Weighted clusters for the spin-1/2 ring-exchange model on a five-coordinated tetragonal net, J = (0.2, 1, 1), K = 0.05

Spins 1/2 sit on an infinite five-coordinated tetragonal net. Its 3D cell has four sites (A1 to A4), and A1(1,0,0) is A1 shifted by (1,0,0) cells. Each cell's ten bonds form three symmetry classes:
class 1, J₁ = 0.2: A1–A1(1,0,0), A2–A2(0,1,0), A3–A3(0,1,0), A4–A4(1,0,0) (making chains)
class 2, J₂ = 1: A1–A2, A1–A3(−1,−1,−1), A2–A4(−1,−1,1), A3–A4 (making chains)
class 3, J₃ = 1: A1–A4(−2,0,0), A2–A3 (making dimers)
H = Σ J Sᵢ·Sⱼ + K Σ R counts each bond once, with K = 0.05 and ħ = 1. Each cell has a term R on the rings A1–A1(1,0,0)–A4(−1,0,0)–A4(−2,0,0) and A2–A2(0,1,0)–A3(0,1,0)–A3. It is the cyclic permutation of the four spins plus its inverse. Bound the ground-state energy per site, e.

Bounds are rounded outwards (lower ones down, upper ones up). Unless stated otherwise, gaps and percentages come from the printed numbers.

Let c₁, c₂, c₃ be the means of ⟨S·S⟩ over each class and r that of ⟨R⟩ over the rings. Then e = 0.2 c₁ + c₂ + 0.5 c₃ + 0.025 r. One bond has S·S = −3/4, 1/4 at total spin 0, 1, with levels −0.15, 0.05 in class 1; −0.75, 0.25 in classes 2 and 3. R lies between −2 and 2. Term by term, e ≥ −0.15 − (3/2) × 0.75 − (1/2) × 0.1 = −1.3250.

Any state bounds e from above. These repeat a unit along the given cell vectors, perhaps with commuting or disjoint gates on top, so that interval arithmetic can evaluate them on the infinite lattice.
optimized unit | repeated by | e ≤
eight unentangled spins | (1,1,0) (1,0,−1) (1,−1,0) | −0.425 + 10⁻⁶
one 16-site cluster | (2,2,0) (1,−1,0) (0,1,1) | −0.5262
one 16-site cluster joined by four 4-site gates | (2,2,0) (1,−1,0) (0,1,1) | −0.5641

For Anderson's cluster bound, spread one cell's total couplings, 0.8 for c₁, 4 for c₂, 2 for c₃ and 0.1 for r, over the matching terms in a cluster, to make an operator W. Averaged over its symmetry copies, ⟨W⟩ = 4e in the ground state, so e ≥ λ/4 for its lowest eigenvalue λ. The weights can be tuned, and other terms added with weights that cancel over equivalent places, since neither changes that average. These are five of 46 clusters tried with tuned weights, each the best trade-off of bound and simplicity in its size range, except IV, picked as a weaker contrast:
I, A1 with its five neighbours and one further site: A1, A4(−2,0,0), A1(−1,0,0), A1(1,0,0), A2, A3(−1,−1,−1), A4(−3,0,0)
II, A1 with its five neighbours and three further sites: A1, A4(−2,0,0), A1(−1,0,0), A1(1,0,0), A2, A3(−1,−1,−1), A4(−1,0,0), A4(−3,0,0), A2(−1,−1,−1)
III, a class-1 bond with seven of its eight neighbours and two further sites: A1, A1(1,0,0), A4(−1,0,0), A4(−2,0,0), A2, A3(−1,−1,−1), A3(0,−1,−1), A2(1,0,0), A1(2,0,0), A4, A3
IV, a hexagon with six of its 16 neighbours: A1, A2, A3, A4, A4(−1,0,0), A1(1,0,0), A1(2,0,0), A4(−2,0,0), A2(0,1,0), A3(0,−1,0), A2(0,−1,0), A3(0,1,0)
V, a class-2 bond with its eight neighbours and three further sites: A1, A2, A1(1,0,0), A4(−2,0,0), A3, A2(0,−1,0), A2(0,1,0), A1(−1,0,0), A3(−1,−1,−1), A4(−1,−1,1), A4(−1,0,0), A3(0,−1,0), A4

The table has certified lower bounds on e, with the number of free weights in brackets. The gap is from a row's best bound to the best trial state's energy, relative to 0.5704, that state's depth below the infinite-temperature energy 0.00625.
cluster | sites | bonds by class | equal weights | tuned weights | added pair terms | added four-site terms | gap | seconds
I | 7 | 3+2+2 | −0.7439 | −0.6543 (4) | −0.6511 (5) | none free | 15% | <0.1
II | 9 | 4+2+4 | −0.7826 | −0.6514 (8) | −0.6465 (12) | −0.6464 (30) | 14% | 0.3
III | 11 | 4+5+4 | −0.6971 | −0.6471 (11) | −0.6368 (28) | not run | 13% | 0.7
IV | 12 | 8+2+6 | −0.9647 | −0.7951 (7) | −0.7925 (12) | not run | 40% | 0.6
V | 13 | 7+4+4 | −0.8131 | −0.6404 (13) | −0.6236 (40) | not run | 10% | 6
On V, tuned weights close 69% of the gap from −0.8131 and added pair terms 6.7%. The 11 sites of III beat the 12 of IV by 0.1557.

Number the sites of V from 1 to 13. Each row's terms share its weight evenly.
for | terms | equal weight | mean in a ground state of that W | tuned weight
c₁ | 1–3 | 4/35 | −0.043 | 0.27
c₁ | 1–8 | 4/35 | −0.099 | 0.21
c₁ | 2–6 | 4/35 | −0.033 | 0.19
c₁ | 2–7 | 4/35 | −0.113 | 0.11
c₁ | 4–11 | 4/35 | −0.099 | −0.01
c₁ | 5–12 | 4/35 | −0.034 | 0.04
c₁ | 11–13 | 4/35 | −0.037 | −0.01
c₂ | 1–2 | 1 | −0.251 | 1.93
c₂ | 1–9 | 1 | −0.634 | 0.98
c₂ | 2–10 | 1 | −0.664 | 0.93
c₂ | 5–13 | 1 | −0.738 | 0.16
c₃ | 1–4 | 0.5 | −0.210 | 0.91
c₃ | 2–5 | 0.5 | −0.084 | 1
c₃ | 3–11 | 0.5 | −0.731 | 0.04
c₃ | 6–12 | 0.5 | −0.746 | 0.05
r | 1–3–11–4 | 0.05 | −0.160 | 0.05
r | 6–2–5–12 | 0.05 | −0.394 | 0.05
Equal weights let c₂ be −0.738 on 5–13 but −0.251 on the equivalent 1–2. Tuning gives these two terms the weights 0.16 and 1.9, and both means become −0.414 in a mixture of the tuned W's lowest states. For total Sᶻ = 1/2, 3/2, 5/2, 7/2, 9/2, W's lowest levels are −2.5620, −2.5620, −2.5398, −2.4949, −2.2923, and no other sector goes below the least of them. With these rounded weights, interval Cholesky factorization proves W ≥ −2.5620, so e ≥ −0.6405. The table's −0.6404 comes from a separate certificate, with the weights tuned to seven decimals.

That optimum still tells apart operators that the lattice makes equivalent. Added terms equalize the sets (a), (b) and (c) in turn, each the best of up to four tried, using eight of the 27 further free weights.
set | added terms | mean just before its turn | weight
(a) | S·S on 1–11 | 0.137 | 0.13
(a) | S·S on 2–12 | 0.135 | −0.47
(a) | S·S on 3–13 | 0.217 | 0.04
(a) | S·S on 4–8 | 0.213 | 0.16
(a) | S·S on 5–7 | 0.212 | 0.14
(b) | S·S on 2–11 | −0.144 | 0.14
(b) | S·S on 3–5 | −0.168 | 0
(b) | S·S on 10–12 | −0.249 | −0.14
(c) | S·S on 1–13 | −0.160 | 0.04
(c) | S·S on 7–12 | −0.361 | −0.03
(c) | S·S on 8–11 | −0.320 | −0.01
The 17 earlier weights are now 0.23, 0.32, 0.07, 0.25, −0.01, −0.05, −0.01, 1.93, 0.86, 1.08, 0.13, 0.79, 1.12, 0.04, 0.05, 0.04, 0.06. With this rounding, W ≥ −2.5339, so e ≥ −0.6335, a gain of 0.007. With unrounded weights, the three steps bring 55%, 31% and 14% of the gain. The table's −0.6236 comes from a separate certificate, with all 40 free weights tuned to seven decimals.

The best lower bound is the table's entry for V with added pair terms, whose certificate isn't printed. So −0.6236 ≤ e ≤ −0.5641, which is 0.1391 to 0.1986 below the unentangled state's −0.425. Diagonalizing 16 sites with periods (2,2,0) (1,−1,0) (0,1,1) gives an uncertified −0.6077.
uncertified mean | optimum of cluster V | best trial state | difference × coefficient in e
c₁ | −0.1659 | −0.1609 | 0.0010
c₂ | −0.4032 | −0.3598 | 0.0434
c₃ | −0.3659 | −0.3462 | 0.0099
r | −0.1672 | 0.0360 | 0.0051
The last column adds up to 0.0594, which differs from cluster V's gap of 0.0595 owing to rounding.

Retuning cluster V, without added terms, at other values of K gives these bounds, beside its uncertified means:
K | e ≥ | c₁ | c₂ | c₃ | r
−0.55 | −0.9221 | −0.17 | −0.26 | −0.38 | 1.58
−0.35 | −0.7770 | −0.18 | −0.30 | −0.45 | 1.27
−0.15 | −0.6749 | −0.19 | −0.36 | −0.44 | 0.73
0.25 | −0.6980 | −0.16 | −0.38 | −0.30 | −1.03
0.45 | −0.8311 | −0.18 | −0.32 | −0.26 | −1.53
0.85 | −1.1723 | −0.20 | −0.24 | −0.25 | −1.81
Used as a trial state at another K, the original ground state has energy e + (0.5 r)(K − 0.05), which can't be below that row's bound. Since e ≤ −0.5641, K = 0.45 gives r ≥ (−0.8311 + 0.5641)/0.2 ≥ −1.335 and K = −0.35 gives r ≤ (−0.7770 + 0.5641)/(−0.2) ≤ 1.065.